Order of two Bloch levels at k = (1/2, 0, 1/2) in a body-centred orthorhombic lattice with space group I222

A particle in the infinite continuum has H = −∇² + V, with

V = 2 C₁ − 2.5 C₂ − 2 C₃
C₁ = cos x cos y
C₂ = cos x cos z
C₃ = sin 2x sin y sin z

The coordinates are the phases bᵢ·r of the conventional cell's reciprocal basis, so ∇² = ∂x² + 1.5∂y² + 2∂z², with energies in units of ħ²b₁²/2m. Reciprocal vectors G = (h, j, l) have integer entries with h + j + l even, and |G|² = h² + 1.5j² + 2l².

At Bloch vector k = (1/2, 0, 1/2), sector A is even under (x, y, z) → (−x, y, −z). Sector B is odd under (−x, y, −z). Bound their lowest levels, E_A and E_B, and Δ = E_B − E_A.

Bounds are rounded outwards (lower ones down, upper ones up), and each term in a sum's upper bound is rounded up. Percentages, and bounds on Δ for this V, come from the printed numbers.

Term by term V ≥ −(2×1 + 2.5×1 + 2×1) = −6.5, and subdividing the cell proves V ≥ v = −4.51.

Sector A has symmetrized waves of kinetic energy 0.75, 2.25, 2.25, …, of which ten are needed.

function | kinetic energy t | mean square
f₁ = cos(x/2 + z/2) | 0.75 | 1/2
f₂ = cos(x/2 − z/2) cos y | 2.25 | 1/4
f₃ = cos(3x/2 − z/2) | 2.75 | 1/2
f₄ = cos(3x/2 + z/2) cos y | 4.25 | 1/4
f₅ = cos(3x/2 + z/2) sin y | 4.25 | 1/4
f₆ = cos(x/2 − 3z/2) | 4.75 | 1/2
f₇ = cos(3x/2 + 3z/2) | 6.75 | 1/2
f₈ = cos(5x/2 − z/2) sin y | 8.25 | 1/4
f₉ = cos(3x/2 − 3z/2) sin y | 8.25 | 1/4
f₁₀ = cos(5x/2 + 3z/2) sin y | 12.25 | 1/4

C₁f₁ = (1/2) f₂ + (1/2) f₄
C₂f₁ = (1/4) f₁ + (1/4) f₃ + (1/4) f₆ + (1/4) f₇
C₃f₁ = −(1/4) f₅ + (1/4) f₈ + (1/4) f₉ − (1/4) f₁₀
Vf₁ = −0.625 f₁ + f₂ − 0.625 f₃ + f₄ + 0.5 f₅ − 0.625 f₆ − 0.625 f₇ − 0.5 f₈ − 0.5 f₉ + 0.5 f₁₀

So f₁ has energy θ = 0.75 − 0.625 = 0.125, and squared couplings (after normalization) w₂ = 1²/2 = 0.5, w₃ = 0.625² = 0.390625, w₄ = 1²/2 = 0.5, w₅ = 0.5²/2 = 0.125, w₆ = 0.625² = 0.390625, w₇ = 0.625² = 0.390625, w₈ = 0.5²/2 = 0.125, w₉ = 0.5²/2 = 0.125 and w₁₀ = 0.5²/2 = 0.125. W = V − v is nonnegative with mean 3.885 in f₁, so Cauchy–Schwarz gives W ≥ |Wf₁⟩⟨Wf₁|/⟨f₁, Wf₁⟩ (Aronszajn). This rank-one term lifts the lowest level of −∇² + v from −3.76 to at least E, for any E between that and the next level, −2.26, at which Σ w/(t + v − E) ≤ 3.885²/(E + 3.76) − 3.885. At E = −2.35 the left side is 0.5/0.09 + 0.390625/0.59 + 0.625/2.09 + 0.390625/2.59 + 0.390625/4.59 + 0.25/6.09 + 0.125/10.09 ≤ 5.556 + 0.663 + 0.300 + 0.151 + 0.086 + 0.042 + 0.013 = 6.811 and the right is at least 6.819, so E_A ≥ −2.35. V averages −0.625 in f₂, so f₁ + u f₂ has energy (0.125 + u + 0.8125 u²)/(1 + 0.5 u²), and u = −0.56 gives E_A ≤ −0.15.

Sector B starts at t = 0.75, 2.25, 2.25, …, of which ten are needed.

function | t | mean square
g₁ = sin(x/2 + z/2) | 0.75 | 1/2
g₂ = sin(x/2 − z/2) cos y | 2.25 | 1/4
g₃ = sin(3x/2 − z/2) | 2.75 | 1/2
g₄ = sin(3x/2 + z/2) sin y | 4.25 | 1/4
g₅ = sin(3x/2 + z/2) cos y | 4.25 | 1/4
g₆ = sin(x/2 − 3z/2) | 4.75 | 1/2
g₇ = sin(3x/2 + 3z/2) | 6.75 | 1/2
g₈ = sin(5x/2 − z/2) sin y | 8.25 | 1/4
g₉ = sin(3x/2 − 3z/2) sin y | 8.25 | 1/4
g₁₀ = sin(5x/2 + 3z/2) sin y | 12.25 | 1/4

C₁g₁ = −(1/2) g₂ + (1/2) g₅
C₂g₁ = −(1/4) g₁ + (1/4) g₃ − (1/4) g₆ + (1/4) g₇
C₃g₁ = (1/4) g₄ + (1/4) g₈ − (1/4) g₉ − (1/4) g₁₀
Vg₁ = 0.625 g₁ − g₂ − 0.625 g₃ − 0.5 g₄ + g₅ + 0.625 g₆ − 0.625 g₇ − 0.5 g₈ + 0.5 g₉ + 0.5 g₁₀

Here θ = 0.75 + 0.625 = 1.375, and w₂ = 1²/2 = 0.5, w₃ = 0.625² = 0.390625, w₄ = 0.5²/2 = 0.125, w₅ = 1²/2 = 0.5, w₆ = 0.625² = 0.390625, w₇ = 0.625² = 0.390625, w₈ = 0.5²/2 = 0.125, w₉ = 0.5²/2 = 0.125 and w₁₀ = 0.5²/2 = 0.125. Now W has mean 5.135, and E = −2.31 lies between −3.76 and −2.26. The sum is 0.5/0.05 + 0.390625/0.55 + 0.625/2.05 + 0.390625/2.55 + 0.390625/4.55 + 0.25/6.05 + 0.125/10.05 ≤ 10.000 + 0.711 + 0.305 + 0.154 + 0.086 + 0.042 + 0.013 = 11.311, against 5.135²/1.45 − 5.135 ≥ 13.049, so E_B ≥ −2.31. V averages 0.625 in g₂, so g₁ + u g₂ has energy (1.375 − u + 1.4375 u²)/(1 + 0.5 u²), and u = 0.56 gives E_B ≤ 1.10.

So far −2.16 ≤ Δ ≤ 3.45, which leaves the order open. Now let P project on a sector's n functions of least kinetic energy, listed above or not. Ritz's upper bound ignores the rest. Schur's lower bound keeps the couplings to them, but lowers V to −4.51 among them. Aronszajn's lowers W = V + 4.51 ≥ 0 to WP(PWP)⁻¹PW, and also bounds the second level, which Temple's inequality needs.

sector | n | Ritz (upper) | Schur | Aronszajn | Temple | (upper − best lower)/splitting | time
A | 1 | 0.13 | −2.57 | −2.35 | no bound | 167% | 5 ms
A | 3 | −0.15 | −2.34 | −1.97 | no bound | 122% | 5 ms
A | 7 | −0.65 | −1.00 | −0.93 | −1.66 | 19% | 6 ms
A | 17 | −0.794 | −0.843 | −0.839 | −1.007 | 3.0% | 7 ms
A | 41 | −0.8232 | −0.8271 | −0.8270 | −0.8538 | 0.26% | 12 ms
A | 94 | −0.826276 | −0.826320 | −0.826319 | −0.826935 | 0.0029% | 30 ms
A | 216 | −0.82631427 | −0.82631437 | −0.82631437 | −0.82631679 | 6.7×10⁻⁶% | 0.1 s
B | 1 | 1.38 | −2.45 | −2.31 | no bound | 248% | 6 ms
B | 3 | 1.10 | −2.02 | −1.81 | no bound | 196% | 6 ms
B | 7 | 0.85 | 0.33 | 0.42 | −7.39 | 29% | 6 ms
B | 17 | 0.684 | 0.646 | 0.649 | 0.353 | 2.4% | 8 ms
B | 41 | 0.6637 | 0.6602 | 0.6603 | 0.6071 | 0.23% | 11 ms
B | 94 | 0.661135 | 0.661089 | 0.661090 | 0.659715 | 0.0030% | 32 ms
B | 216 | 0.66109635 | 0.66109623 | 0.66109623 | 0.66109025 | 8.1×10⁻⁶% | 0.1 s

Hence 1.48741050 ≤ Δ ≤ 1.48741072, and A is lower. Among all the levels at this k (uncertified), E_A is band 1 and E_B is band 2.

First-order perturbation theory gives Δ = 1.25. Second order gives 0.125 − 0.5/1.5 − 0.390625/2 − 0.625/3.5 − 0.390625/4 − 0.390625/6 − 0.25/7.5 − 0.125/11.5 ≈ −0.789 for A, which is provably too high, by about 2.5% of |Δ|. For B it gives 1.375 − 0.5/1.5 − 0.390625/2 − 0.625/3.5 − 0.390625/4 − 0.390625/6 − 0.25/7.5 − 0.125/11.5 ≈ 0.461, which is provably too low, by about 13% of |Δ|.

With λV in place of V, second order predicts Δ ≈ 1.25 λ.

λ | predicted | certified Δ
−1 | −1.25 | [−1.49, −1.48]
0.25 | 0.313 | [0.320, 0.321]
0.5 | 0.625 | [0.675, 0.676]
1 | 1.25 | [1.48, 1.49]
2 | 2.50 | [2.96, 2.97]
4 | 5.00 | [4.72, 4.73]